Choosing N-representability conditions beyond P, Q and G: 7 electrons in 6 orbitals of the radical cation of azomethane with its C1–N2–N3–C4 dihedral at 95°

C₂H₆N₂⁺, the radical cation of azomethane (SMILES C/N=N/C, with its heavy atoms numbered from the left), turned about its N2–N3 bond so that the dihedral C1–N2–N3–C4 is 95° (from 180°). Bond lengths in Å: N2–N3 1.18. We keep 7 electrons in 6 localized ROHF/6-31G* orbitals of the doublet, and freeze the other 24. Filled in the mean field: 1 = σ(N2–N3), 2 = π(N2–N3), 3 = π′(N2–N3). Half filled: 4 = π*(N2–N3). Empty: 5 = π*′(N2–N3), 6 = σ*(N2–N3).

H = Σ h_pq E_pq + ½ Σ (pq|rs)(E_pq E_rs − δ_qr E_ps), where E_pq = a_p†a_q + b_p†b_q, and a and b annihilate up and down electrons. Our bounds are for this finite model, defined by these rounded integrals, with h_pq = h_qp, (pq|rs) = (qp|rs) = (rs|pq) and all others zero. Repulsion integrals under 8 were replaced by their mean field. All energies are in millihartree.
h11 = −5283, h22 = −3986, h33 = −3978, h44 = −3480, h55 = −3646, h66 = −3630, h13 = −53, h14 = 115, h25 = 5, h26 = −122, h34 = −42, h56 = 52
(11|11) = 893, (11|22) = 609, (11|33) = 615, (11|44) = 545, (11|55) = 606, (11|66) = 810, (22|22) = 555, (22|33) = 506, (22|44) = 513, (22|55) = 517, (22|66) = 600, (33|33) = 546, (33|44) = 473, (33|55) = 550, (33|66) = 603, (44|44) = 498, (44|55) = 495, (44|66) = 557, (55|55) = 583, (55|66) = 620, (66|66) = 803
(12|12) = 75, (13|13) = 77, (14|14) = 28, (15|15) = 32, (16|16) = 175, (23|23) = 39, (24|24) = 159, (25|25) = 26, (26|26) = 35, (34|34) = 18, (35|35) = 160, (36|36) = 37, (45|45) = 32, (46|46) = 39, (56|56) = 46
(11|13) = 29, (11|14) = −40, (11|26) = 36, (11|34) = 15, (11|56) = −15, (22|26) = 28, (22|34) = −10, (33|14) = −15, (33|25) = −17, (33|26) = 16, (33|56) = −9, (44|13) = 11, (44|26) = 11, (55|14) = −14, (55|25) = −10, (55|26) = 14, (55|34) = 9, (55|56) = −12, (66|13) = 26, (66|14) = −33, (66|26) = 23, (66|56) = −11
(12|16) = 29, (12|23) = −14, (12|24) = 45, (12|35) = 28, (12|46) = 35, (13|14) = 11, (13|25) = 22, (13|56) = 51, (14|26) = 20, (14|56) = 16, (15|16) = −10, (15|23) = 13, (15|35) = −16, (15|36) = 28, (15|46) = 14, (16|23) = −35, (16|24) = 113, (16|35) = 125, (16|36) = 20, (16|45) = 37, (16|46) = −28, (23|24) = −46, (23|35) = −47, (23|45) = 8, (23|46) = 9, (24|35) = 121, (24|36) = 20, (24|45) = 39, (24|46) = −16, (25|34) = 15, (25|56) = 13, (35|36) = 15, (35|45) = 38, (35|46) = −26

How cheaply can we bound the energy E of the lowest doublet to within 0.4? The variational 2-RDM (two-electron reduced density matrix) lower bound, or bootstrap, is a semidefinite program. Its unknowns are the one- and two-body moments (expectation values), and it minimizes ⟨H⟩ under conditions that the true state meets. The moments that it finds, the minimizer, need not be those of any state. They can be taken real, and averaged over spin rotations and the changes of orbitals' signs that leave H unchanged. For an open shell, averaging over rotations makes the program smaller but the bound weaker. We start with the sum rules ⟨N⟩ = 7, ⟨E_pq N⟩ = 7⟨E_pq⟩ and ⟨S²⟩ = ¾, and with ⟨O†O⟩ ≥ 0 for every O that removes two electrons (the P condition), adds two (Q) or moves one (G). At each step we try further conditions, going on to larger ones, up to a limit, if none gains much. We shortlist them by their results, and from that list keep the cheapest that meets the target, or else the cheapest that gains at least three quarters as much as the best.

For orbital 1, say, α1 = a1†a1, β1 = b1†b1, α1′ = 1 − α1, n1 = E11, m1 = 2 − n1, S1 is its spin, and s1 and d1 project on single and double occupation. A configuration lists the number of electrons in each orbital. The upper bound comes from a trial state, here the lowest doublet eigenvector, at −18671.114. Its main configurations, with their weights rounded down, are 222100 94.2%, 220120 1.8%, 211210 1.6%, 121111 0.55%, 212110 0.40%, 112201 0.25%. Numbers are computed in floating point unless they are called proved. Proved bounds are rounded outwards. Unproved energies and gains can be off by 1 in their last digit, as we round them so that they add up. Working uses the printed numbers, an expectation value given without working uses the unrounded moments, and a 0 may be a small number rounded.

Step 1. P, Q and G give −18679.979, which leaves a gap of 8.865. We show a few of the moments, rounded, in units of 10⁻⁴. We mostly pick ones that differ a lot from the trial state's, or that a test below depends on.
moment | meaning | trial state | minimizer
d6 | σ*(N2–N3) doubly occupied | 30 | 61
n5 | electrons in π*′(N2–N3) | 719 | 926
S2·S3 | spin correlation of π(N2–N3) and π′(N2–N3) | −45 | −94
S3·S4 | spin correlation of π′(N2–N3) and π*(N2–N3) | 0 | 115
S5·S6 | spin correlation of π*′(N2–N3) and σ*(N2–N3) | −27 | −66
E61² | a pair from σ(N2–N3) to σ*(N2–N3) | −953 | −1135
E42E53 | electrons from π(N2–N3) to π*(N2–N3) and from π′(N2–N3) to π*′(N2–N3) | −1753 | −2099
Against the trial state, the minimizer changes the terms of H that move no electrons by +13.10. Among the others, it saves most on moving two electrons from π(N2–N3) and π′(N2–N3) to π*(N2–N3) and π*′(N2–N3) (−8.64), then a pair from σ(N2–N3) to σ*(N2–N3) (−3.19), then an electron from π(N2–N3) to π*′(N2–N3) (−2.77).

To find the numbered tests, we scan thousands of simple inequalities at the minimizer, and pick a few that it breaks, favouring short ones with a large estimated gain.

(1) While σ*(N2–N3) holds one electron, the other orbitals have spin 0 or 1, to make ½ in all. Then S6·S = ½(S² + S6² − (S − S6)²) is ¾ or −¼. So S6·S ≥ −¼ s6.
⟨S6·S⟩ = ⟨¾ s6 + S1·S6 + S2·S6 + S3·S6 + S4·S6 + S5·S6⟩ = ¾(58) + (−40) + 13 + 25 + (−27) + (−66) = −51.5
⟨¼ s6 + S6·S⟩ = ¼(58) + (−51.5) = −37, which is impossible. The trial state gives 33. Mixing in 37/70 ≈ 53% of the trial state would repair it, so alone it can close at most that much of the gap.

(2) Let T = S1 + S6, the spin of σ(N2–N3) and σ*(N2–N3), and R = S − T. They must couple to spin ½, so T·S = ½(S² + T² − R²) is 0 if T² = 0, and otherwise has these ranges: T² = ¾, −¼ to ¾; T² = 2, −½ to 1. So T² + 3 T·S ≥ 0.
⟨T²⟩ = ⟨¾ s1 + ¾ s6 + 2 S1·S6⟩ = ¾(91) + ¾(58) + 2(−40) ≈ 32
⟨T·R⟩ = ⟨S1·S2 + S1·S3 + S1·S4 + S1·S5 + S2·S6 + S3·S6 + S4·S6 + S5·S6⟩ = −24 + (−42) + (−17) + 22 + 13 + 25 + (−27) + (−66) = −116
With T·S = T² + T·R, ⟨T² + 3 T·S⟩ = ⟨4 T² + 3 T·R⟩ = 4(32) + 3(−116) = −220, which is impossible. The trial state gives 61. So alone it can close at most 220/281 ≈ 78% of the gap.

(3) The spin of σ*(N2–N3) can't pair fully with σ(N2–N3) and π*′(N2–N3) at once. They have spin j ≤ 1, and its product with a spin ½ is at least −(j + 1)/2. So S6·(S1 + S5) ≥ −s6.
⟨s6 + S1·S6 + S5·S6⟩ = 58 + (−40) + (−66) = −48, which is impossible. The trial state gives 16.9.

Erdahl's T1 condition is ⟨O†O + OO†⟩ ≥ 0 for any sum O of products of three annihilators. The three-body terms cancel. T2 is like T1, but for products of a creator followed by two annihilators. T2′ extends T2 by letting each of its two squares add its own single annihilators, on any of the same orbitals, to O. Braces limit O to some orbitals. Three sets in braces give the orbitals for each of O's three factors. Doublet or quartet limits O to that spin. We can ask that a few orbitals have a positive reduced density matrix, with only the electron numbers and spins that the other orbitals can complete. Its higher moments are new unknowns, shared with any other condition on those orbitals.
A condition's cost is its number of Lagrange multipliers: one for an equation or inequality, and r(r + 1)/2 for each spin block with r rows, which makes 2034 for P, Q and G. Its least eigenvalue is that of its matrix at the current minimizer, in the moments' units, with a row for each distinct product of operators. Its gain is the rise in the bound when we add it and solve again. A density matrix has a row for each allowed state. Higher moments are chosen to make the least eigenvalue as large as possible, even where kept conditions share them.
To search for good orbitals for a type of condition, we estimate the gains of many choices, solve with up to three of the most promising, and list the best. Other candidates may just take the orbitals of a numbered test. In all we solve with 19 conditions, and list 9.
condition | cost | least eigenvalue | gain
(2) alone | 1 | – | 0.380
(1) alone | 1 | – | 0.181
(2) for every choice of orbitals | 15 | – | 0.380
quartet T1 on {1,2,3,5,6} | 55 | −9.8 | 0.215
(3) for every choice of orbitals | 60 | – | 0.613
T2 on {5,6}†{6}{1,3,4} | 99 | −21 | 0.673
density matrix of {1,5,6} | 104 | −1.6 | 0.769
T2′ on {1,6}†{1,6}{3,5} | 336 | −30 | 0.794
T1 on {6}{1,2,3,4,5}{1,2,3,4,5} | 380 | −21 | 1.122
We keep T1 on {6}{1,2,3,4,5}{1,2,3,4,5}, and the gap falls to 7.743.

Step 2. The unit is now 10⁻⁵.
moment | meaning | trial state | minimizer
n5 | electrons in π*′(N2–N3) | 7191 | 8793
m1n6 | holes in σ(N2–N3) times electrons in σ*(N2–N3) | 1861 | 2474
m2n6 | holes in π(N2–N3) times electrons in σ*(N2–N3) | 462 | 1074
S3·S4 | spin correlation of π′(N2–N3) and π*(N2–N3) | 2 | 1082
E42E53 | electrons from π(N2–N3) to π*(N2–N3) and from π′(N2–N3) to π*′(N2–N3) | −17529 | −20950

(4) X = α4 + α6 − α1′ − α2′ takes integer values, so X(X − 1) ≥ 0.
⟨½X(X − 1)⟩ = ⟨α1′ + α2′ + α1′α2′ − α1′α4 − α1′α6 − α2′α4 − α2′α6 + α4α6⟩ = 790 + 1672 + 134 − 493 − 756 − 1657 − 238 + 472 = −76, which is impossible. The trial state gives 111. So alone it can close at most 76/187 ≈ 41% of the gap.

(5) The spin of π*(N2–N3) can couple to π′(N2–N3) only while that holds one electron, and S3·S4 is −¾ in a singlet and ¼ in a triplet. So S3·S4 ≤ ¼ s3.
⟨¼ s3 − S3·S4⟩ = ¼(3285) − 1082 ≈ −261, which is impossible. The trial state gives 677.

We solve with 22 conditions, and list 11.
condition | cost | least eigenvalue | gain
(4) alone | 1 | – | 0.100
density matrix of {3,4} | 15 | −212 | 0.079
T2′ on {3,4}†{5}{3,4} | 115 | −632 | 0.337
quartet T1 | 210 | −82 | 0.160
T1 on {2,3,4,5} | 220 | −680 | 0.618
T2 on {2,3,4}†{3,4}{3,5} | 276 | −687 | 0.419
T1 on {3,4}{2,4,6}{2,4,5,6} | 396 | −608 | 0.519
density matrices of {1,2,6}, {1,5,6}, {2,3,4} and {3,4,5} | 416 | −85 | 1.316
T2 on {3,4,5}†{5,6}{1,3,4} | 837 | −651 | 0.529
T1 on {2,3,4,5,6} | 875 | −832 | 1.118
T2′ on {2,3,4}†{3,5}{2,3,4} | 981 | −849 | 0.779
We keep the density matrices of {1,2,6}, {1,5,6}, {2,3,4} and {3,4,5}, and the gap falls to 6.427.

Step 3.
moment | meaning | trial state | minimizer
d6 | σ*(N2–N3) doubly occupied | 298 | 493
n5 | electrons in π*′(N2–N3) | 7191 | 8366
S2·S3 | spin correlation of π(N2–N3) and π′(N2–N3) | −447 | −786
S5·S6 | spin correlation of π*′(N2–N3) and σ*(N2–N3) | −272 | −367
E42E53 | electrons from π(N2–N3) to π*(N2–N3) and from π′(N2–N3) to π*′(N2–N3) | −17529 | −20105

(6) This tests the amplitude for moving an electron from π*′(N2–N3) to σ*(N2–N3) with the T2 operators u = b6†a5a6, v = b1†a1a5 and w = b3†a3a6, writing (u,v) for ⟨u†v + vu†⟩.
(u,u) = ⟨α5α6β6′ + α5′α6′β6⟩ = ⟨β6 + α5α6 − α5β6 − α6β6⟩ = 921 + 244 − 489 − 493 = 183
(v,v) = ⟨α1β1′α5 + α1′β1α5′⟩ = ⟨α1′ − α1′β1′ − α1′α5 + β1′α5⟩ = 792 − 387 − 279 + 396 = 522
(w,w) = ⟨α3β3′α6 + α3′β3α6′⟩ = ⟨α3′ − α3′β3′ − α3′α6 + β3′α6⟩ = 3769 − 2125 − 249 + 339 = 1734
(u,v) = ⟨a1†b6†b1a6⟩ = 306
(u,w) = ⟨−a3†b6†b3a5⟩ = −262
(v,w) = 0
For O = 8u − 5v + w, (O,O) = 64(183) + 25(522) + 1734 − 80(306) + 16(−262) − 10(0) = −2176, which is impossible. The trial state gives 4447.

We solve with 12 conditions, and list 7.
condition | cost | least eigenvalue | gain
(6) with any coefficients | 6 | −27 | 0.097
quartet T1 | 210 | −53 | 0.109
density matrix of {1,3,5,6} | 846 | −4.4 | 1.479
T1 on {1,3,4,5,6} | 875 | −152 | 0.468
T1 on {2,3,4,5,6} | 875 | −283 | 0.398
T1 on {1,6}{1,3,5}{2,3,4,5,6} | 925 | −105 | 0.483
T2′ on {1,3,4,5,6}†{1}{3,5,6} | 940 | −102 | 0.211
We keep the density matrix of {1,3,5,6}, and the gap falls to 4.948.

Step 4. The unit is now 10⁻⁴.
moment | meaning | trial state | minimizer
m3 | holes in π′(N2–N3) | 670 | 738
n5 | electrons in π*′(N2–N3) | 719 | 822
S2·S3 | spin correlation of π(N2–N3) and π′(N2–N3) | −45 | −75
E53² | a pair from π′(N2–N3) to π*′(N2–N3) | −2708 | −2855
E42E53 | electrons from π(N2–N3) to π*(N2–N3) and from π′(N2–N3) to π*′(N2–N3) | −1753 | −1916
Against the trial state, the minimizer changes the terms of H that move no electrons by +8.48. Among the others, it saves most on moving two electrons from π(N2–N3) and π′(N2–N3) to π*(N2–N3) and π*′(N2–N3) (−4.21), then a pair from π′(N2–N3) to π*′(N2–N3) (−2.36), then two electrons from σ(N2–N3) and π(N2–N3) to π*(N2–N3) and σ*(N2–N3) (−1.77).

We solve with 25 conditions, and list 12. From a long list like this one we also drop some at random, but never the best of all.
condition | cost | least eigenvalue | gain
T2 on {3,4}†{1,3}{5,6} | 172 | −4.7 | 0.016
quartet T1 | 210 | −2.2 | 0.068
density matrix of {2,3,4,5} | 846 | −0.77 | 0.543
T1 on {2,3,4,5,6} | 875 | −15 | 0.178
T1 on {1,6}{1,3,5}{2,3,4,5,6} | 925 | −5.8 | 0.187
density matrices of {1,2,4,6} and {2,3,4,5} | 1692 | −0.77 | 0.921
T1 on {1,3,5,6}{3,4,5,6}{1,2,3,5,6} | 1980 | −17 | 0.638
all of T1 | 2695 | −24 | 1.235
quartet T2 | 4095 | −15 | 0.948
T2′ on {1,2,3,4,5}†{2,4}{2,3,5,6} | 4458 | −52 | 0.863
T2 on {2,3,4,5,6}†{2,4,5}{1,3,4,5} | 6085 | −22 | 0.411
T2 on {1,2,3,4,5}†{1,2,3,4}{1,3,4,5,6} | 14575 | −29 | 1.243
We keep all of T1, and the gap falls to 3.713.

Step 5.
moment | meaning | trial state | minimizer
m3 | holes in π′(N2–N3) | 670 | 736
n5 | electrons in π*′(N2–N3) | 719 | 821
m3n5 | holes in π′(N2–N3) times electrons in π*′(N2–N3) | 1051 | 1176
E53² | a pair from π′(N2–N3) to π*′(N2–N3) | −2708 | −2829
E42E53 | electrons from π(N2–N3) to π*(N2–N3) and from π′(N2–N3) to π*′(N2–N3) | −1753 | −1921

Three-positivity is ⟨O†O⟩ ≥ 0 for every O with terms of degree one and three, with the three-body moments as new unknowns.
condition | cost | least eigenvalue | gain
T2 on {1,2,3,4,5}†{1,2,3,4}{1,3,4,5,6} | 14575 | −17 | 0.414
three-positivity on {1,2,3,4,5} | 21330 | −15 | 0.801
all of T2′ | 30201 | −49 | 2.798
We keep all of T2′, and the gap falls to 0.915.

We stop here, as the conditions have grown too costly.

These five additions cost 34538, and fall short of the target. Leaving out each addition in turn would lose 0.000, 0.000, 0.000, 0.000 and 2.798. For comparison, P, Q and G would leave 4.924 with all of T1 at a cost of 2695.

For the member of the multiplet with Sz = S, which S₊ annihilates, instead of the average over rotations, P, Q and G alone would cost 5772 and leave an energy gap of 4.589.

For the conditions that we kept, the Lagrange multipliers write H as a constant plus terms with nonnegative expectation values (a sum-of-squares certificate, too long to print). Rounding them and the trial state, checking in exact arithmetic and rounding the result outwards proves −18672.029 ≤ E ≤ −18671.113.
Evaluating the certificate in the trial state shows where the remaining gap is, rounded so as to add up: 0.011 in Q, 0.101 in G, 0.001 in all of T1 and 0.802 in all of T2′. The other conditions have under 0.001 each.